N-representability conditions along a potential curve: starting from 6 electrons in 6 orbitals of the cation C=C[SiH2+]

We compare three geometries.
A. The cation C₂H₅Si⁺ (SMILES C=C[SiH2+], with its heavy atoms numbered from the left). Bond lengths in Å: C1–C2 1.34; C2–Si 1.86; C2–H6 1.09.
B. The cation C₂H₅Si⁺, with its C2–H6 bond stretched from 1.09 to 1.25 Å. Bond lengths in Å: C1–C2 1.34; C2–Si 1.86.
C. The cation C₂H₅Si⁺, with its C2–H6 bond stretched from 1.09 to 1.90 Å. Bond lengths in Å: C1–C2 1.34; C2–Si 1.86.

We keep 6 electrons in 6 localized RHF/def2-SVP orbitals, and freeze the other 24. Filled in the mean field: 1 = σ(C2–Si), 2 = σ(C2–H6), 3 = π(C1–C2). Empty: 4 = π*(C1–C2), 5 = σ*(C2–Si), 6 = σ*(C2–H6).

H = Σ h_pq E_pq + ½ Σ (pq|rs)(E_pq E_rs − δ_qr E_ps), where E_pq = a_p†a_q + b_p†b_q, and a and b annihilate up and down electrons. Our bounds are for this finite model, defined by these rounded integrals, with h_pq = h_qp, (pq|rs) = (qp|rs) = (rs|pq) and all others zero. Repulsion integrals under 15 were replaced by their mean field. All energies are in millihartree. H leaves out the nuclear repulsion and the frozen electrons' energy, which change with the geometry, so only the gaps can be compared between geometries. Each integral is given at A/B/C.
h11 = −2985/−2969/−2927, h22 = −3073/−2894/−2400, h33 = −2492/−2466/−2404, h44 = −2128/−2105/−2045, h55 = −2097/−2082/−1992, h66 = −2189/−2219/−2150, h12 = −145/−130/−93, h15 = −433/−417/−375, h16 = −56/−57/−52, h25 = −44/−43/−24, h26 = −314/−334/−404, h34 = 394/381/361, h56 = −25/−23/−23
(11|11) = 609/612/617, (11|22) = 393/380/347, (11|33) = 384/384/387, (11|44) = 356/357/362, (11|55) = 494/495/493, (11|66) = 394/382/350, (22|22) = 695/638/475, (22|33) = 378/364/320, (22|44) = 370/357/313, (22|55) = 363/348/304, (22|66) = 640/602/483, (33|33) = 418/418/422, (33|44) = 433/434/436, (33|55) = 344/343/339, (33|66) = 373/361/325, (44|44) = 511/511/510, (44|55) = 324/323/319, (44|66) = 367/356/321, (55|55) = 452/451/445, (55|66) = 366/352/310, (66|66) = 646/620/529
(12|12) = 17/17/24, (13|13) = 31/31/34, (14|14) = 20/21/25, (15|15) = 109/108/106, (16|16) = 19/19/21, (23|23) = 19/17/0, (24|24) = 19/17/0, (25|25) = 15/0/0, (26|26) = 152/155/161, (34|34) = 119/120/121, (56|56) = 18/17/15
(11|12) = 15/0/0, (11|15) = 76/77/86, (11|25) = 22/21/19, (11|26) = 91/96/116, (11|34) = −101/−103/−109, (22|12) = 22/28/35, (22|15) = 103/94/70, (22|16) = 28/28/26, (22|34) = −103/−95/−72, (33|15) = 76/76/75, (33|26) = 74/79/96, (33|34) = −27/−26/−27, (33|56) = −15/−15/−18, (44|15) = 85/85/84, (44|26) = 76/82/97, (44|34) = 33/32/30, (44|56) = −15/−16/−19, (55|15) = 64/63/61, (55|25) = 15/0/0, (55|26) = 85/88/98, (55|34) = −87/−87/−87, (66|12) = 0/20/30, (66|15) = 109/103/84, (66|16) = 21/22/23, (66|34) = −99/−94/−76
(12|15) = 0/0/15, (12|16) = 15/16/21, (13|14) = −23/−24/−27, (13|45) = 0/0/−15, (14|45) = 0/0/15, (15|26) = 45/45/47, (15|34) = −38/−39/−41, (16|56) = 16/15/0, (23|24) = −18/−16/0, (26|34) = −34/−35/−39

We want one set of conditions that bounds the energy E of the lowest singlet well at all three geometries. Which are needed where? The variational 2-RDM (two-electron reduced density matrix) lower bound, or bootstrap, is a semidefinite program. Its unknowns are the one- and two-body moments (expectation values), and it minimizes ⟨H⟩ under conditions that the true state meets. The moments that it finds, the minimizer, need not be those of any state. They can be taken real, and averaged over spin rotations and the changes of orbitals' signs that leave H unchanged. We start with the sum rules ⟨N⟩ = 6, ⟨E_pq N⟩ = 6⟨E_pq⟩ and ⟨S²⟩ = 0, and with ⟨O†O⟩ ≥ 0 for every O that removes two electrons (the P condition), adds two (Q) or moves one (G). At each step we try further conditions, going on to larger ones, up to a limit, if none gains much. We shortlist them by their results, and from that list keep the cheapest that lowers the largest gap at least half as much as the best.

For orbital 1, say, α1 = a1†a1, β1 = b1†b1, α1′ = 1 − α1, n1 = E11, m1 = 2 − n1, S1 is its spin, and z1, s1 and d1 project on zero, single and double occupation. Numbers are computed in floating point unless they are called proved. Proved bounds are rounded outwards. Unproved energies and gains can be off by 1 in their last digit, as we round them so that they add up. Working uses the printed numbers, an expectation value given without working uses the unrounded moments, and a 0 may be a small number rounded.

The upper bounds come from trial states. Their main configurations are given as the number of electrons in each orbital, with their weights rounded down.
At A, the lowest singlet eigenvector is at −10941.602, with 222000 95.7%, 220200 2.4%, 202002 0.68%, 022020 0.51%, 121110 0.18%, 112011 0.14%.
At B, the lowest singlet eigenvector is at −10662.368, with 222000 95.2%, 220200 2.4%, 202002 1.1%, 022020 0.48%, 121110 0.18%, 112011 0.17%.
At C, the lowest singlet eigenvector is at −9926.910, with 222000 90.6%, 202002 5.4%, 220200 2.3%, 022020 0.42%, 121110 0.21%, 112011 0.20%.

Step 1. P, Q and G leave gaps of 1.648, 1.842 and 2.562.

We look at A. We show a few of the moments, rounded, in units of 10⁻⁴. We mostly pick ones that differ a lot from the trial state's, or that a test below depends on.
moment | meaning | trial state | minimizer
d4 | π*(C1–C2) doubly occupied | 253 | 265
m1m3 | holes in σ(C2–Si) times holes in π(C1–C2) | 28 | 130
m3n5 | holes in π(C1–C2) times electrons in σ*(C2–Si) | 28 | 151
n4n5 | electrons in π*(C1–C2) times electrons in σ*(C2–Si) | 28 | 147
S1·S4 | spin correlation of σ(C2–Si) and π*(C1–C2) | 0 | −17
E41² | a pair from σ(C2–Si) to π*(C1–C2) | −200 | −463
E41E53 | electrons from σ(C2–Si) to π*(C1–C2) and from π(C1–C2) to σ*(C2–Si) | −440 | −575
Against the trial state, the minimizer changes the terms of H that move no electrons by +2.38. Among the others, it saves most on moving two electrons from σ(C2–Si) and π(C1–C2) to π*(C1–C2) and σ*(C2–Si) (−0.78), then a pair from σ(C2–Si) to π*(C1–C2) (−0.53), then an electron from π(C1–C2) to π*(C1–C2) (−0.50).
With K = n4 + n5 + n6 electrons excited, ⟨K(K − 1)⟩/⟨K⟩ would be 1 for double excitations alone. It is 1.04 in the trial state and 1.44 in the minimizer, whose excitations come in larger bunches.

To find the numbered tests, we scan thousands of simple inequalities at the minimizer, and pick a few that it breaks, favouring short ones with a large estimated gain.

(1) The spin of π*(C1–C2) can't pair fully with σ(C2–Si) and π(C1–C2) at once. They have spin j ≤ 1, and its product with a spin ½ is at least −(j + 1)/2. So S4·(S1 + S3) ≥ −s4.
⟨s4 + S1·S4 + S3·S4⟩ = 28 + (−17) + (−24) = −13, which is impossible. The trial state gives 9.1. Mixing in 13/22.1 ≈ 59% of the trial state would repair it, so alone it can close at most that much of the gap.

We look at B.
moment | meaning | trial state | minimizer
z1 | σ(C2–Si) empty | 53 | 66
m3n5 | holes in π(C1–C2) times electrons in σ*(C2–Si) | 29 | 170
n4n5 | electrons in π*(C1–C2) times electrons in σ*(C2–Si) | 28 | 174
S1·S6 | spin correlation of σ(C2–Si) and σ*(C2–H6) | −1 | −16
E41E53 | electrons from σ(C2–Si) to π*(C1–C2) and from π(C1–C2) to σ*(C2–Si) | −448 | −592
Against the trial state, the minimizer changes the terms of H that move no electrons by +2.82. Among the others, it saves most on moving two electrons from σ(C2–Si) and π(C1–C2) to π*(C1–C2) and σ*(C2–Si) (−0.79), then an electron from π(C1–C2) to π*(C1–C2) (−0.58), then a pair from σ(C2–Si) to π*(C1–C2) (−0.57).
⟨K(K − 1)⟩/⟨K⟩ is 1.56, against 1.05 in the trial state.

(2) W = 3 S1·S5 + S1·S6 vanishes unless σ(C2–Si) has an unpaired electron. If only orbital 5 has one too, W ≥ −9/4, and if only 6 has, W ≥ −¾. If both have, W is 1 in the quartet and −1 ± ½√7 in the doublets. So, rounding down, W ≥ −(19/8) s1.
⟨(19/8) s1 + 3 S1·S5 + S1·S6⟩ = (19/8)(32) + 3(−28) + (−16) = −24, which is impossible. The trial state gives 7.3. So alone it can close at most 24/31.3 ≈ 77% of the gap.

We look at C.
moment | meaning | trial state | minimizer
z1 | σ(C2–Si) empty | 50 | 71
n4n5 | electrons in π*(C1–C2) times electrons in σ*(C2–Si) | 34 | 151
S1·S2 | spin correlation of σ(C2–Si) and σ(C2–H6) | 1 | 23
S2·S5 | spin correlation of σ(C2–H6) and σ*(C2–Si) | −2 | −30
E62E43 | electrons from σ(C2–H6) to σ*(C2–H6) and from π(C1–C2) to π*(C1–C2) | 919 | 1115
Against the trial state, the minimizer changes the terms of H that move no electrons by +3.94. Among the others, it saves most on moving two electrons from σ(C2–H6) and π(C1–C2) to π*(C1–C2) and σ*(C2–H6) (−1.53), then two electrons from σ(C2–Si) and σ(C2–H6) to σ*(C2–Si) and σ*(C2–H6) (−1.16), then a pair from σ(C2–Si) to σ*(C2–Si) (−1.10).
⟨K(K − 1)⟩/⟨K⟩ is 1.29, against 1.11 in the trial state.

(3) The spin of σ(C2–H6) can couple to σ(C2–Si) only while that holds one electron, and S1·S2 is −¾ in a singlet and ¼ in a triplet. So S1·S2 ≤ ¼ s1.
⟨¼ s1 − S1·S2⟩ = ¼(38) − 23 = −13.5, which is impossible. The trial state gives 11.1. So alone it can close at most 13.5/24.6 ≈ 55% of the gap.

(4) An odd number of electrons in σ*(C2–Si) leaves a net spin. With Y = n5 − 1 and T = 2 S1 + S5, Y + 2Tz is odd, so its square is at least 1, and averaging over rotations gives 3Y² + 4T² ≥ 3.
⟨Y²⟩ = ⟨1 − n5 + 2 d5⟩ = 10000 − 182 + 2(60) = 9938
⟨T²⟩ = ⟨3 s1 + ¾ s5 + 4 S1·S5⟩ = 3(38) + ¾(61) + 4(−33) = 27.75
⟨3Y² + 4T² − 3⟩ = 3(9938) + 4(27.75) − 30000 = −75, which is impossible. The trial state gives 26.3. So alone it can close at most 75/101.3 ≈ 74% of the gap.

Erdahl's T1 condition is ⟨O†O + OO†⟩ ≥ 0 for any sum O of products of three annihilators. The three-body terms cancel. T2 is like T1, but for products of a creator followed by two annihilators. Braces limit O to some orbitals. Three sets in braces give the orbitals for each of O's three factors. Doublet or quartet limits O to that spin. We can ask that a few orbitals have a positive reduced density matrix, with only the electron numbers and spins that the other orbitals can complete. Its higher moments are new unknowns, shared with any other condition on those orbitals.
A condition's cost is its number of Lagrange multipliers: one for an equation or inequality, and r(r + 1)/2 for each spin block with r rows, which makes 2034 for P, Q and G. Its gain is the rise in the bound when we add it and solve again.
To search for good orbitals for a type of condition, we estimate the gains of many choices at one geometry, solve with up to three of the most promising, and list the best at that geometry. Other candidates may just take the orbitals of a numbered test. In all we solve with 21 conditions, and list 13.
condition | cost | gain at A | gain at B | gain at C | largest gap
(1) alone | 1 | 0.019 | 0.009 | 0.000 | 2.562
(2) alone | 1 | 0.015 | 0.071 | 0.067 | 2.495
(3) alone | 1 | 0.000 | 0.015 | 0.024 | 2.538
(4) alone | 1 | 0.010 | 0.036 | 0.041 | 2.521
density matrix of {1,5} | 15 | 0.010 | 0.036 | 0.046 | 2.516
(3) for every choice of orbitals | 30 | 0.024 | 0.042 | 0.024 | 2.538
T2 on {1,5} | 39 | 0.010 | 0.036 | 0.043 | 2.519
(1) for every choice of orbitals | 60 | 0.024 | 0.050 | 0.034 | 2.528
density matrix of {1,2,6} | 105 | 0.393 | 0.289 | 0.350 | 2.212
density matrix of {1,4,5} | 105 | 0.190 | 0.253 | 0.351 | 2.211
T1 on {1,3}{4,5}{1,3,4,5} | 146 | 0.292 | 0.362 | 0.589 | 1.973
T1 on {1,3,5}{1,3,5}{1,4,5} | 163 | 0.321 | 0.380 | 0.577 | 1.985
quartet T2 on {1,3,4}†{1,4,5}{3,4,5} | 171 | 0.373 | 0.436 | 0.614 | 1.948
We keep the density matrix of {1,4,5}, and the gaps become 1.458, 1.589 and 2.211.

Step 2. The largest gap is at C.
moment | meaning | trial state | minimizer
z2 | σ(C2–H6) empty | 572 | 587
m2n5 | holes in σ(C2–H6) times electrons in σ*(C2–Si) | 53 | 170
n5n6 | electrons in σ*(C2–Si) times electrons in σ*(C2–H6) | 47 | 160
E61E12 | electrons from σ(C2–Si) to σ*(C2–H6) and from σ(C2–H6) to σ(C2–Si) | 0 | −36
E62E43 | electrons from σ(C2–H6) to σ*(C2–H6) and from π(C1–C2) to π*(C1–C2) | 919 | 1107
⟨K(K − 1)⟩/⟨K⟩ is 1.28, against 1.11 in the trial state.

(5) This tests the amplitude for moving an electron from σ(C2–H6) to σ*(C2–H6) with the T2 operators u = b2†a2a6, v = b1†a1a2 and w = b1†a1a6, writing (u,v) for ⟨u†v + vu†⟩.
(u,u) = ⟨α2β2′α6 + α2′β2α6′⟩ = ⟨½ m2 − z2 + ⅔ S2·S6⟩ = ½(1217) − 587 + ⅔(−29) ≈ 2.2
(v,v) = ⟨α1β1′α2 + α1′β1α2′⟩ = ⟨½ m1 − z1 + ⅔ S1·S2⟩ = ½(179) − 65 + ⅔(17) ≈ 36
(w,w) = ⟨α1β1′α6 + α1′β1α6′⟩ = ⟨½ m1 − z1 + ⅔ S1·S6⟩ = ½(179) − 65 + ⅔(−21) = 10.5
(u,v) = ⟨a6†b1†b2a1⟩ = ⟨−⅙ E62m1 + ⅓ E61E12⟩ = −⅙(2) + ⅓(−36) ≈ −12.3
(u,w) = ⟨−a1†b2†b1a2⟩ = ⟨⅔ S1·S2⟩ = ⅔(17) ≈ 11.3
(v,w) = ⟨−a6†a2α1′ + a6†a2β1′⟩ = ⟨⅙ E62m1 − ⅓ E61E12⟩ = ⅙(2) − ⅓(−36) ≈ 12.3
For O = 2u + v − w, (O,O) = 4(2.2) + 36 + 10.5 + 4(−12.3) − 4(11.3) − 2(12.3) ≈ −64, which is impossible. The trial state gives 47.

(6) W = S2·S6 − S1·S2 vanishes unless σ(C2–H6) has an unpaired electron. If only orbital 6 has one too, W ≥ −¾, and if only 1 has, W ≥ −¼. If both have, W is 0 in the quartet and ±½√3 in the doublets. So, rounding down, W ≥ −⅞ s2.
⟨⅞ s2 + S2·S6 − S1·S2⟩ = ⅞(43) + (−29) − 17 ≈ −8.4, which is impossible. The trial state gives 6.5. So alone it can close at most 8.4/14.9 ≈ 56% of the gap.

T2′ extends T2 by letting each of its two squares add its own single annihilators, on any of the same orbitals, to O.
We solve with 27 conditions, and list 11.
condition | cost | gain at A | gain at B | gain at C | largest gap
(6) alone | 1 | 0.002 | 0.024 | 0.008 | 2.203
density matrix of {5,6} | 15 | 0.000 | 0.015 | 0.012 | 2.199
T1 on {1,2,5} | 37 | 0.141 | 0.064 | 0.088 | 2.123
T2′ on {5,6} | 81 | 0.000 | 0.013 | 0.009 | 2.202
density matrix of {1,2,6} | 105 | 0.392 | 0.276 | 0.294 | 1.917
T2 on {1,2}†{1,2}{1,6} | 126 | 0.042 | 0.039 | 0.079 | 2.132
T1 on {1,2}{5,6}{1,2,5,6} | 146 | 0.434 | 0.339 | 0.470 | 1.741
T1 on {1,2,6}{1,5,6}{1,5,6} | 163 | 0.421 | 0.379 | 0.439 | 1.772
quartet T2 on {2,3,4}†{2,4,6}{3,4,6} | 171 | 0.164 | 0.236 | 0.013 | 2.198
T1 on {1,2,5,6} | 220 | 0.516 | 0.510 | 0.642 | 1.569
quartet T2 on {1,2,5,6} | 300 | 0.495 | 0.478 | 0.626 | 1.585
We keep T1 on {1,2}{5,6}{1,2,5,6}, and the gaps become 1.024, 1.250 and 1.741.

Step 3. The largest gap is at C.
moment | meaning | trial state | minimizer
d4 | π*(C1–C2) doubly occupied | 259 | 270
m1m2 | holes in σ(C2–Si) times holes in σ(C2–H6) | 44 | 119
m1n6 | holes in σ(C2–Si) times electrons in σ*(C2–H6) | 48 | 129
E41E13 | electrons from σ(C2–Si) to π*(C1–C2) and from π(C1–C2) to σ(C2–Si) | 0 | 21
E62E43 | electrons from σ(C2–H6) to σ*(C2–H6) and from π(C1–C2) to π*(C1–C2) | 919 | 1112

(7) This tests the amplitude for moving two electrons from σ(C2–Si) and π*(C1–C2) to π(C1–C2) and σ*(C2–Si) with the T2 operators u = b4†a3a4, v = b1†a1a4 and w = b1†a3a5.
(u,u) = ⟨α3α4β4′ + α3′α4′β4⟩ = ⟨½ n4 − d4 + ⅔ S3·S4⟩ = ½(597) − 270 + ⅔(−42) = 0.5
(v,v) = ⟨α1β1′α4 + α1′β1α4′⟩ = ⟨½ m1 − z1 + ⅔ S1·S4⟩ = ½(169) − 59 + ⅔(4) ≈ 28.2
(w,w) = ⟨β1′α3α5 + β1α3′α5′⟩ = ⟨½ m3 − ¼ m1m3 + ¼ m1n5 − ¼ m3n5 + ⅓ S1·S3 + ⅓ S1·S5 + ⅓ S3·S5⟩ = ½(597) − ¼(104) + ¼(274) − ¼(103) + ⅓(−2) + ⅓(−36) + ⅓(3) ≈ 304
(u,v) = ⟨−a1†b4†b1a3⟩ = ⟨⅙ E43m1 − ⅓ E41E13⟩ = ⅙(−11) − ⅓(21) ≈ −8.8
(u,w) = ⟨−a5†b4†b1a4⟩ = ⟨−⅙ E51n4 − ⅓ E41E54⟩ = −⅙(−3) − ⅓(−7) ≈ 2.8
(v,w) = ⟨a3†a5†a4a1⟩ = ⟨⅙ E31E54 − ⅙ E51E34⟩ = ⅙(235) − ⅙(−298) ≈ 89
For O = 4u + 3v − w, (O,O) = 16(0.5) + 9(28.2) + 304 + 24(−8.8) − 8(2.8) − 6(89) ≈ −202, which is impossible. The trial state gives 123. So alone it can close at most 202/325 ≈ 62% of the gap.

We solve with 31 conditions, and list 12. From a long list like this one we also drop some at random, but never the best of all at that geometry.
condition | cost | gain at A | gain at B | gain at C | largest gap
(7) alone | 1 | 0.031 | 0.055 | 0.069 | 1.672
T2 on {3,4} | 39 | 0.001 | 0.001 | 0.000 | 1.741
T2′ on {2,3} | 81 | 0.003 | 0.006 | 0.000 | 1.741
T2′ on {3,4} | 81 | 0.001 | 0.001 | 0.000 | 1.741
density matrix of {1,3,4} | 105 | 0.116 | 0.147 | 0.220 | 1.521
T1 on {1,2}{3,4}{1,2,5,6} | 355 | 0.156 | 0.202 | 0.184 | 1.557
T2′ on {3,4,5} | 606 | 0.094 | 0.110 | 0.133 | 1.608
T1 on {1,3,4,5,6} | 875 | 0.188 | 0.198 | 0.443 | 1.298
T2 on {1,3,4}†{1,3,5}{1,4,5} | 1074 | 0.151 | 0.170 | 0.393 | 1.348
T2 on {1,3,4,5}†{1,3,4}{3,4,5} | 1896 | 0.194 | 0.183 | 0.430 | 1.311
T2 on {1,3,4,5} | 2380 | 0.197 | 0.184 | 0.435 | 1.306
all of T1 | 2695 | 0.578 | 0.704 | 0.696 | 1.045
We keep T1 on {1,3,4,5,6}, and the gaps become 0.836, 1.052 and 1.298.

Step 4. The largest gap is at C.
moment | meaning | trial state | minimizer
m1m2 | holes in σ(C2–Si) times holes in σ(C2–H6) | 44 | 119
m1n6 | holes in σ(C2–Si) times electrons in σ*(C2–H6) | 48 | 127
n5n6 | electrons in σ*(C2–Si) times electrons in σ*(C2–H6) | 47 | 127
E61E52 | electrons from σ(C2–Si) to σ*(C2–H6) and from σ(C2–H6) to σ*(C2–Si) | 538 | 657
E62E43 | electrons from σ(C2–H6) to σ*(C2–H6) and from π(C1–C2) to π*(C1–C2) | 919 | 1107

We solve with 20 conditions, and list 9.
condition | cost | gain at A | gain at B | gain at C | largest gap
T1 on {1,2,5,6} | 220 | 0.068 | 0.146 | 0.156 | 1.142
T2 on {2,5,6} | 423 | 0.003 | 0.057 | 0.052 | 1.246
T2′ on {2,5,6} | 606 | 0.003 | 0.057 | 0.053 | 1.245
T2 on {1,2,5,6} | 2380 | 0.157 | 0.251 | 0.212 | 1.086
quartet T2 on {1,2,4,5,6}†{1,2,4,5}{2,3,4,5,6} | 2485 | 0.263 | 0.397 | 0.244 | 1.054
all of T1 | 2695 | 0.390 | 0.506 | 0.253 | 1.045
quartet T2 on {1,2,4,5,6}†{1,3,4,5,6}{2,3,4,5,6} | 2850 | 0.268 | 0.403 | 0.246 | 1.052
T2′ on {1,2,5,6} | 2928 | 0.162 | 0.259 | 0.218 | 1.080
T2 on {1,3,4,5,6}†{5,6}{1,2,3,4,5,6} | 6085 | 0.116 | 0.254 | 0.425 | 0.873
We keep quartet T2 on {1,2,4,5,6}†{1,2,4,5}{2,3,4,5,6}, and the gaps become 0.573, 0.655 and 1.054.

Step 5. The largest gap is at C.
moment | meaning | trial state | minimizer
m2m3 | holes in σ(C2–H6) times holes in π(C1–C2) | 96 | 40
m3n6 | holes in π(C1–C2) times electrons in σ*(C2–H6) | 96 | 40
n4n6 | electrons in π*(C1–C2) times electrons in σ*(C2–H6) | 96 | 43
E51E62 | electrons from σ(C2–Si) to σ*(C2–Si) and from σ(C2–H6) to σ*(C2–H6) | −920 | −996
E62E43 | electrons from σ(C2–H6) to σ*(C2–H6) and from π(C1–C2) to π*(C1–C2) | 919 | 1129

We solve with 13 conditions, and list 6.
condition | cost | gain at A | gain at B | gain at C | largest gap
density matrix of {1,2,5,6} | 860 | 0.124 | 0.131 | 0.213 | 0.841
T1 on {1,2,4,5,6} | 875 | 0.076 | 0.065 | 0.028 | 1.026
T2 on {2,3,4,6} | 2380 | 0.023 | 0.026 | 0.000 | 1.054
quartet T2 on {1,3,4,5,6}†{1,3,4,5,6}{2,3,4,5,6} | 2850 | 0.025 | 0.018 | 0.013 | 1.041
T2′ on {1,2,4,6} | 2928 | 0.068 | 0.029 | 0.000 | 1.054
T2′ on {1,2,5,6} | 2928 | 0.025 | 0.025 | 0.013 | 1.041
We keep the density matrix of {1,2,5,6}, and the gaps become 0.449, 0.524 and 0.841.

In one more step we find no promising test that differs much from the earlier ones. We solve with 11 conditions, but the one that we would keep lowers the largest gap by only 2%. We stop without it.

The non-parallelity error, the largest gap less the smallest, has gone from 0.914 to 0.392. For comparison, P, Q and G would leave 0.446, 0.546 and 1.045 with all of T1 at a cost of 2695, or 0.043, 0.055 and 0.126 with all of T2′ at a cost of 30201.

For the conditions that we kept, the Lagrange multipliers write H as a constant plus terms with nonnegative expectation values (a sum-of-squares certificate, too long to print). Rounding them and the trial states, checking in exact arithmetic and rounding the result outwards proves −10942.052 ≤ E(A) ≤ −10941.602, −10662.892 ≤ E(B) ≤ −10662.367 and −9927.752 ≤ E(C) ≤ −9926.909.
Evaluating the certificate in the trial state shows where the remaining gap at C is, rounded so as to add up: 0.080 in P, 0.014 in Q, 0.538 in G, 0.005 in the density matrix of {1,4,5}, 0.011 in T1 on {1,3,4,5,6}, 0.018 in quartet T2 on {1,2,4,5,6}†{1,2,4,5}{2,3,4,5,6} and 0.175 in the density matrix of {1,2,5,6}. The other condition has under 0.001.